A spin-7 Bose gas with collision energies 1, 0, 2, 6, 7, 0, 6, 2: bounds for all particle numbers

N bosons of spin f = 7 share one spatial mode, so each has 15 states. With n_F the number of pairs of total spin F = 0, 2, 4, 6, 8, 10, 12, 14,
H = n₀ + 2 n₄ + 6 n₆ + 7 n₈ + 6 n₁₂ + 2 n₁₄.
Bound the ground-state energy E_N for every N, and the energy per pair e = lim 2E_N/N².

Bounds are rounded outwards (lower ones down, upper ones up), and the certificate's constant and x_F terms down. Gaps and percentages come from the printed numbers, and pair fractions are rounded to sum to 1.

The energy per pair is linear in the fractions x_F of pairs with each F, and any condensate bounds it from above. In one Zeeman state the x_F are squared Clebsch–Gordan coefficients, and the energies are about 2 for |7⟩, 3.926 for |6⟩, 2.316 for |5⟩, 3.776 for |4⟩, 3.991 for |3⟩, 3.439 for |2⟩, 3.044 for |1⟩ and 3.024 for |0⟩. The lowest has x = (0, 0, 0, 0, 0, 0, 0, 1). Among all superpositions of two Zeeman states, the following have the two lowest interior minima. The state √p |7⟩ + √(1 − p) |−7⟩ has at most 2 p² + 2 (1 − p)² + 2.8520 p(1 − p), which is at most 1.713 at p = 1/2. The state √p |5⟩ + √(1 − p) |−4⟩ has at most 2.3162 p² + 3.7756 (1 − p)² + 4.5716 p(1 − p), which is at most 2.316 at p = 49/50. A search over all 15 amplitudes finds nothing below the best of these, so e ≤ 1.713, with x ≈ (0.06667, 0.22304, 0.15495, 0.04796, 0.00694, 0.00043, 0.00001, 0.50000).

For k = 1, …, 14, the rank-k multipole's square, N + 2 Σ R_k(F) n_F with the 6j symbol R_k(F) = 15{7 7 F; 7 7 k}, isn't negative. So G_k = Σ R_k(F) x_F ≥ −1/(N − 1), which tends to 0. Minimizing over the x_F under such conditions bounds e from below. Start from e ≥ 0 at x₂ = 1, and each time impose the violated one that gains most. Only the closest runners-up are named, and bounds come from the unrounded minima.
1. G₁ = (−56 x₀ − 53 x₂ − 46 x₄ − 35 x₆ − 20 x₈ − x₁₀ + 22 x₁₂ + 49 x₁₄)/56 is −53/56 there. Imposing G₁ ≥ 0 gives e ≥ 0.040, at x₁₀ = 49/50 and x₁₄ = 1/50. In its place, G₃ (which was −0.69) would give no gain, G₅ (which was −0.30) would give no gain and G₈ (which was −0.32) would give no gain.
2. G₇ = (−8398 x₀ + 1121 x₂ + 2297 x₄ − 3027 x₆ + 2193 x₈ − 1531 x₁₀ + 2977 x₁₂ + 169 x₁₄)/8398 is −0.178 there. Imposing G₇ ≥ 0 gives e ≥ 0.744, at x₂ ≈ 0.3387, x₁₀ ≈ 0.2891 and x₁₄ ≈ 0.3722. In its place, G₆ (which was −0.33) would give 0.631 and G₂ (which was −0.48) would give 0.430.
3. G₁₂ ≈ x₀ − 0.2668 x₂ − 0.1796 x₄ + 0.4002 x₆ + 0.2117 x₈ + 0.0296 x₁₀ + 0.0011 x₁₂ + 5×10⁻⁶ x₁₄ is −0.0818 there. Imposing G₁₂ ≥ 0 gives e ≥ 1.448, at x₀ ≈ 0.0514, x₄ ≈ 0.3273, x₁₀ ≈ 0.2502 and x₁₄ ≈ 0.3711. In its place, G₃ (which was −0.067) would give 0.896.
4. G₁₁ ≈ −x₀ + 0.4559 x₂ − 0.2299 x₄ − 0.0426 x₆ + 0.3713 x₈ + 0.1123 x₁₀ + 0.0069 x₁₂ + 5×10⁻⁵ x₁₄ is −0.0985 there. Imposing G₁₁ ≥ 0 gives e ≥ 1.519, at x₀ ≈ 0.087, x₂ ≈ 0.246, x₄ ≈ 0.141, x₈ ≈ 0.020 and x₁₄ ≈ 0.506. In its place, G₉ (which was −0.050) would give 1.492.
5. G₃ = (−18564 x₀ − 12867 x₂ − 2549 x₄ + 6405 x₆ + 7890 x₈ + 81 x₁₀ − 8567 x₁₂ + 8281 x₁₄)/18564 is −0.043 there. Imposing G₃ ≥ 0 gives e ≥ 1.524, at x₀ ≈ 0.066, x₂ ≈ 0.176, x₄ ≈ 0.169, x₈ ≈ 0.034, x₁₀ ≈ 0.114 and x₁₄ ≈ 0.441. In its place, G₅ (which was −0.045) would give 1.524.
All 14 now hold. As Σ x_F = 1,
x₀ + 2 x₄ + 6 x₆ + 7 x₈ + 6 x₁₂ + 2 x₁₄ ≥ 1.5241 + 0.24394 G₁ + 10.706 G₇ + 11.376 G₁₂ + 0.8458 G₁₁ + 0.10491 G₃ + 3.9349 x₆ + 0.6148 x₁₂,
so for every N, 1.5241 N(N − 1) − 23.27665 N ≤ 2E_N ≤ 1.713 N(N − 1). This certificate is rounded.

Unrounded, the best condensate has, for k ≤ 8, G₁ = 0, G₂ ≈ 0.67, G₃ = 0, G₄ ≈ 0.26, G₅ = 0, G₆ ≈ 0.055, G₇ = 0, G₈ ≈ 0.0061. With its energy rounded up to 1.713, the excess of 0.1889 over 1.5241 comes from the certificate's terms (multiplier times value in the unrounded state), led by 3.9349·0.0480 for x₆ (100%).

Any q of the bosons have at least the q-particle ground energy, so that energy per pair also bounds e. It can be taken for the plain H, or after subtracting the best multiples of the G_k.
q | levels | e ≥, plain | e ≥, with G_k | gap | time
2 | 8 | 0.000 | 1.524 | 10% | 2 ms
3 | 32 | 0.911 | 1.533 | 9.9% | 0.4 s
4 | 126 | 0.911 | 1.579 | 7.4% | 1 s
Gaps are shares of 53/15 − 1.713, the gain over the mean pair energy. So 1.579 ≤ e ≤ 1.713, with the lower bound from the row q = 4, whose own certificate isn't printed. With the energy capped at that upper bound, the linear program proves that the optimal condensate has 0.011 ≤ x₀ and a spin per boson, √(56 G₁), of at most 5.94.

At finite N, the bounds on E_N are:
N | ≥ (same certificate) | ≥ (linear program at this N) | ≤ (diagonalization) | ≤ (condensate)
4 | −37.5 | 0.0 | 5.5 | 10.3
5 | −43.0 | 0.0 | 12.9 | 17.2
6 | −47.0 | 1.1 | 19.6 | 25.7
8 | −50.5 | 7.7 | 39.8 | 48.0